The magnetic field that flips a spin in a two-electron centre of charge 6 with g = 4

In atomic units and in the continuum, two electrons with g-factor 4 have H = Σ ((pᵢ + B × rᵢ/2)²/2 − 6/rᵢ + 2B·sᵢ) + 1/r₁₂. Bound B*, the infimum of the field strengths at which the lowest triplet is below the lowest singlet.

Final and intermediate bounds are rounded outwards (lower ones down, upper ones up), with their coefficients rounded in the safe direction. Gaps come from the printed bounds.

1. Triplets from below. Drop the repulsion, so that a triplet fills two different orbitals. With m the angular momentum along B and ρ the distance from that axis, the field adds mB/2 + B²ρ²/8, so levels with m = 0 can only rise. For m ≠ 0, (m² − 1)/ρ² + B²ρ²/4 ≥ B√(m² − 1) ≥ B(|m| − 1) gives (m/ρ + Bρ/2)² ≥ 1/ρ² − B, so those lie at most B/2 below the field-free 2p level. The two lowest orbitals are at least −18 and −9/2 − B/2, and with their spins a triplet has at least −45/2 − 5B/2.

2. A singlet. Two electrons in e^(−5.69r) repel by 5·5.69/8 and have ⟨ρ²⟩ = 2/5.69², so their energy is 5.69² − (12 − 5/8)·5.69 + B²/(2·5.69²) ≤ −32.34 + 0.0155B². Since −32.34 + 0.0155·3.84² ≤ −45/2 − (5/2)·3.84, no triplet is lower up to B = 3.84.

3. Singlets from below. By the diamagnetic inequality, no singlet lies below the field-free ground state. There the repulsion is at least 1/⟨r₁₂⟩ = 96/35 times the projector on the bare 1s² (Bazley), and the next bare level is 27/2 higher. That gives −36 + min(96/35, 27/2) ≥ −33.26.

4. A triplet at B = 6.2. e^(−6r) has 6²/2 − 6·6 + 6.2²/(4·6²) ≤ −17.733, and (x − iy)e^(−3.7r), with ⟨ρ²⟩ = 6/3.7², has 3.7²/2 − 6·3.7/2 − 6.2/2 + 3·6.2²/(4·3.7²) ≤ −5.249. They are orthogonal and exchange only lowers their determinant, so by Newton's theorem they repel by at most the second's ⟨1/r⟩ = 3.7/2. With both spins down the total is at most −17.733 − 5.249 + 1.85 − 12.4 = −33.532 < −33.26, below every singlet.

Result: 3.84 ≤ B* ≤ 6.2. The gap is 38.1% of the upper bound, 6.2.

Second case. Two electrons with g-factor 6 have H = Σ ((pᵢ + B × rᵢ/2)²/2 − 6/rᵢ + 3B·sᵢ) + 1/r₁₂.

1. Triplets from below. The two lowest orbitals are at least −18 and −9/2 − B/2, and with their spins a triplet has at least −45/2 − 7B/2.

2. A singlet. Two electrons in e^(−5.69r) repel by 5·5.69/8 and have ⟨ρ²⟩ = 2/5.69², so their energy is 5.69² − (12 − 5/8)·5.69 + B²/(2·5.69²) ≤ −32.34 + 0.0155B². Since −32.34 + 0.0155·2.77² ≤ −45/2 − (7/2)·2.77, no triplet is lower up to B = 2.77.

3. Singlets from below. As in the last case.

4. A triplet at B = 4.0. e^(−6r) has 6²/2 − 6·6 + 4.0²/(4·6²) ≤ −17.888, and (x − iy)e^(−3r), with ⟨ρ²⟩ = 6/3², has 3²/2 − 6·3/2 − 4.0/2 + 3·4.0²/(4·3²) ≤ −5.166. They are orthogonal and exchange only lowers their determinant, so by Newton's theorem they repel by at most the second's ⟨1/r⟩ = 3/2. With both spins down the total is at most −17.888 − 5.166 + 1.5 − 12 = −33.554 < −33.26, below every singlet.

Result: 2.77 ≤ B* ≤ 4.0. The gap is 30.75% of the upper bound, 4.0.

Third case. Two electrons with g-factor 10 have H = Σ ((pᵢ + B × rᵢ/2)²/2 − 6/rᵢ + 5B·sᵢ) + 1/r₁₂.

1. Triplets from below. The two lowest orbitals are at least −18 and −9/2 − B/2, and with their spins a triplet has at least −45/2 − 11B/2.

2. A singlet. Two electrons in e^(−5.69r) repel by 5·5.69/8 and have ⟨ρ²⟩ = 2/5.69², so their energy is 5.69² − (12 − 5/8)·5.69 + B²/(2·5.69²) ≤ −32.34 + 0.0155B². Since −32.34 + 0.0155·1.78² ≤ −45/2 − (11/2)·1.78, no triplet is lower up to B = 1.78.

3. Singlets from below. As in the last case.

4. A triplet at B = 2.4. e^(−6r) has 6²/2 − 6·6 + 2.4²/(4·6²) ≤ −17.96, and (x − iy)e^(−3r), with ⟨ρ²⟩ = 6/3², has 3²/2 − 6·3/2 − 2.4/2 + 3·2.4²/(4·3²) ≤ −5.22. They are orthogonal and exchange only lowers their determinant, so by Newton's theorem they repel by at most the second's ⟨1/r⟩ = 3/2. With both spins down the total is at most −17.96 − 5.22 + 1.5 − 12 = −33.68 < −33.26, below every singlet.

Result: 1.78 ≤ B* ≤ 2.4. The gap is 25.8% of the upper bound, 2.4.